Choosing moments to bound the energy of benzocyclooctatetraene in the Pariser–Parr–Pople model

The molecule is C₁₂H₁₀, with the SMILES C1=CC=Cc2ccccc2C=C1. Its 12 carbons, numbered in that order, have one π orbital each, and the 13 bonds are 1–2–…–12, 1–12 and 5–10. The Hamiltonian is H = −t Σ hᵢⱼ + U Σ nᵢ↑nᵢ↓ + Σ Vᵢⱼ(nᵢ − 1)(nⱼ − 1), where hᵢⱼ = Σσ (c†ᵢσ cⱼσ + h.c.) hops along a bond. Here t = 2.4 eV and U = 11.13 eV. The geometry is idealized as flat, with bonds of 1.4 Å and regular rings. The last sum has each pair of atoms once. At r Å apart, Vᵢⱼ is the Mataga–Nishimoto form U/(1 + Ur/14.4) rounded to 0.01 eV, which at the shortest distances gives 5.35 eV at 1.40 Å, 4.10 eV at 2.22 Å and 3.87 eV at 2.425 Å.

E₀ is the lowest energy of this finite lattice model with 12 π electrons. Which of 12 families of constraints raise a lower bound on it most?

Bounds are rounded outwards (lower ones down, upper ones up). Unless stated otherwise, gaps and percentages come from the printed numbers.

The Hückel levels are ±5.479, ±4.205, ±3.633, ±3.003, ±2.199 and ±0.346 eV, so 12 free electrons close a shell below a gap of 0.692 eV, at a total of −37.73 eV. With the interaction, the best determinant found, which breaks spin symmetry with |n↑ − n↓| up to 0.60, gives E₀ ≤ −20.802 eV, and a Lanczos vector of spin 0 over 853,776 determinants gives E₀ ≤ −23.158 eV. Their difference, 2.356 eV, serves as the correlation energy.

A ground state makes the matrix ⟨A†B⟩ positive semidefinite for A, B in any list of operators, and has ⟨A†(Σnᵢ − 12)⟩ = 0, so the least ⟨H⟩ under these conditions is a lower bound. The first list has 1, cᵢσ, nᵢ, nᵢ↑nᵢ↓, cᵢ↑cᵢ↓, the spins Sᵢ and their adjoints. Averaging over spin rotations, particle–hole conjugation and the symmetry (1↔2, 3↔12, 4↔11, 5↔10, 6↔9, 7↔8) leaves 171 unknown moments, and the bound is −37.732 eV, which up to rounding is no better than dropping the interaction. No state has the optimal moments found. They make atom 3 empty, single and double with probabilities p₀ = 0.000, p₁ = 1.000 and p₂ = 0.000, for which Cauchy–Schwarz limits √(⟨h₂₃⟩² + ⟨h₃₄⟩²) to √(8p₁)(√p₀ + √p₂) = 0.00, yet they have √(0.883² + 1.649²) = 1.87.

At atom 5 the equations of motion are
  [c₅↑, H] = −2.4c₄↑ − 2.4c₆↑ − 2.4c₁₀↑ + 11.13n₅↓c₅↑ + φc₅↑,
  [n₅↓c₅↑, H] = 11.13n₅↓c₅↑ + φn₅↓c₅↑ − 2.4(n₅↓c₄↑ − S⁻₅c₄↓ + c†₄↓c₅↑c₅↓) − 2.4(n₅↓c₆↑ − S⁻₅c₆↓ + c†₆↓c₅↑c₅↓) − 2.4(n₅↓c₁₀↑ − S⁻₅c₁₀↓ + c†₁₀↓c₅↑c₅↓),
where φ = 5.35(n₄ − 1) + 5.35(n₆ − 1) + 5.35(n₁₀ − 1) + 3.87(n₇ − 1) + … is the potential of the other atoms.
They suggest some of these 12 candidates, each taken together with adjoints, spin-rotated images and i ↔ j:
- Hubbard operators: nᵢ↓cᵢ↑ on the 12 atoms
- hops: Σσ c†ᵢσ cⱼσ on the 13 bonds
- triplet pairs: cᵢ↑cⱼ↑ on the 13 bonds
- spin-dressed electrons: Sᶻᵢcⱼ↑ + S⁻ᵢcⱼ↓ on the 13 bonds
- charge-dressed electrons: nᵢcⱼ↑ on the 13 bonds
- pair-dressed holes: c†ⱼ↓cᵢ↑cᵢ↓ on the 13 bonds
- electron triples: cᵢ↑cᵢ↓cⱼ↑ on the 13 bonds
- spin-dressed Hubbard operators: Sᶻᵢ(nⱼ↓ − ½)cⱼ↑ + S⁻ᵢ(nⱼ↑ − ½)cⱼ↓ on the 13 bonds
- distant spin dressings: Sᶻᵢcₖ↑ + S⁻ᵢcₖ↓ on the 16 pairs i, k two bonds apart
- distant charge dressings: nᵢcₖ↑ on the 16 pairs i, k two bonds apart
- two-site density matrices: ρ ⪰ 0 on the 13 bonds
- three-site density matrices: ρ ⪰ 0 on the 16 connected triples

Each round tries every candidate left. The table gives the share of the remaining gap that it closes, and the best is kept. A row ends when its family is kept. We stop after six rounds. Figures for sets whose bounds aren't printed use unrounded values.

candidate | round 1 | round 2 | round 3 | round 4 | round 5 | round 6
Hubbard operators | 70%
hops | 42% | 20% | 5% | 13% | 3% | 4%
triplet pairs | 0% | 0% | 0% | 0% | 0% | 0%
spin-dressed electrons | 0% | 20% | 30%
charge-dressed electrons | 45% | 43%
pair-dressed holes | 37% | 2% | 19% | 16% | 17% | 13%
electron triples | 0% | 1% | 0.3% | 0% | 0% | 0%
spin-dressed Hubbard operators | 0% | 5% | 13% | 6% | 12% | 13%
distant spin dressings | 0% | 14% | 19% | 18% | 23%
distant charge dressings | 0% | 23% | 28% | 34%
two-site density matrices | 25% | 1% | 0% | 0% | 0% | 0%
three-site density matrices | 60% | 31% | 8% | 12% | 9% | 0.1%

round | added | moments | largest block | seconds for the kept set | E₀ ≥ | gap/correlation energy
1 | Hubbard operators | 222 | 12 | 0.1 | −27.527 | 185%
2 | charge-dressed electrons | 427 | 25 | 0.2 | −25.659 | 106%
3 | spin-dressed electrons | 756 | 38 | 0.8 | −24.908 | 74%
4 | distant charge dressings | 1316 | 54 | 2.9 | −24.309 | 49%
5 | distant spin dressings | 2071 | 70 | 11 | −24.041 | 37%
6 | pair-dressed holes | 2796 | 83 | 18 | −23.924 | 33%

The distant charge dressings work together with the Hubbard operators: they raise the bound by under 0.001 eV in round 1, but by 1.011 eV in round 2. Once the Hubbard operators are in, the gain from three-site density matrices falls from 8.717 eV to 1.341 eV. Leaving one family out of the final set multiplies its gap by 2.9 (Hubbard operators), 3.0 (charge-dressed electrons), 1.57 (spin-dressed electrons), 1.63 (distant charge dressings), 1.25 (distant spin dressings) and 1.15 (pair-dressed holes).

Here are some uncertified moments of the optima found, beside the symmetry-averaged trial state's. Spin correlations are left out where the energy needn't fix them yet.

moment | round 1 | round 2 | round 6 | trial state
⟨n₁↑n₁↓⟩ | 0.136 | 0.129 | 0.139 | 0.140
⟨n₃↑n₃↓⟩ | 0.141 | 0.135 | 0.142 | 0.143
⟨n₄↑n₄↓⟩ | 0.121 | 0.122 | 0.137 | 0.136
⟨n₅↑n₅↓⟩ | 0.167 | 0.159 | 0.169 | 0.172
⟨n₆↑n₆↓⟩ | 0.143 | 0.141 | 0.153 | 0.160
⟨h₁₂⟩ | 1.200 | 1.171 | 1.226 | 1.331
⟨h₁,₁₂⟩ | 1.128 | 1.099 | 0.995 | 0.859
⟨h₃₄⟩ | 1.242 | 1.219 | 1.255 | 1.375
⟨h₄₅⟩ | 0.961 | 0.961 | 0.904 | 0.730
⟨h₅₆⟩ | 1.127 | 1.093 | 1.105 | 1.153
⟨S₁·S₂⟩ | – | – | −0.345 | −0.379
⟨S₁·S₁₂⟩ | – | – | −0.245 | −0.180
⟨S₃·S₄⟩ | – | – | −0.353 | −0.398
⟨S₄·S₅⟩ | – | – | −0.198 | −0.125

The mean occupations per one-electron orbital, each rounded on its own, are:

level | round 1 | round 2 | round 6 | trial state
−5.479 | 1.980 | 1.968 | 1.946 | 1.948
−4.205 | 1.964 | 1.946 | 1.923 | 1.919
−3.633 | 1.951 | 1.934 | 1.915 | 1.898
−3.003 | 1.938 | 1.906 | 1.901 | 1.885
−2.199 | 1.875 | 1.850 | 1.855 | 1.846
−0.346 | 1.282 | 1.239 | 1.327 | 1.530
0.346 | 0.718 | 0.761 | 0.673 | 0.469
2.199 | 0.124 | 0.150 | 0.145 | 0.154
3.003 | 0.062 | 0.094 | 0.099 | 0.115
3.633 | 0.049 | 0.066 | 0.084 | 0.102
4.205 | 0.036 | 0.054 | 0.077 | 0.081
5.479 | 0.020 | 0.032 | 0.054 | 0.052

With the multipliers checked in interval arithmetic, the families kept give −23.924 ≤ E₀ ≤ −23.158 eV. For the plain Hubbard model on the same graph, in units of t, here is the bracket with the first list and Hubbard operators, and the share of it that one more family closes.

model | Hubbard, U = 1t | Hubbard, U = 2t | Hubbard, U = 4t
E₀ ≤ | −12.955 | −10.657 | −7.364
E₀ ≥ | −13.231 | −11.331 | −8.586
hops | 0% | 0% | 0%
triplet pairs | 0% | 0% | 0%
spin-dressed electrons | 55% | 56% | 53%
charge-dressed electrons | 10% | 13% | 17%
pair-dressed holes | 5% | 6% | 6%
electron triples | 0% | 0% | 0%
spin-dressed Hubbard operators | 10% | 16% | 26%
distant spin dressings | 47% | 38% | 28%
distant charge dressings | 18% | 10% | 4%
two-site density matrices | 0% | 0% | 0%
three-site density matrices | 6% | 10% | 18%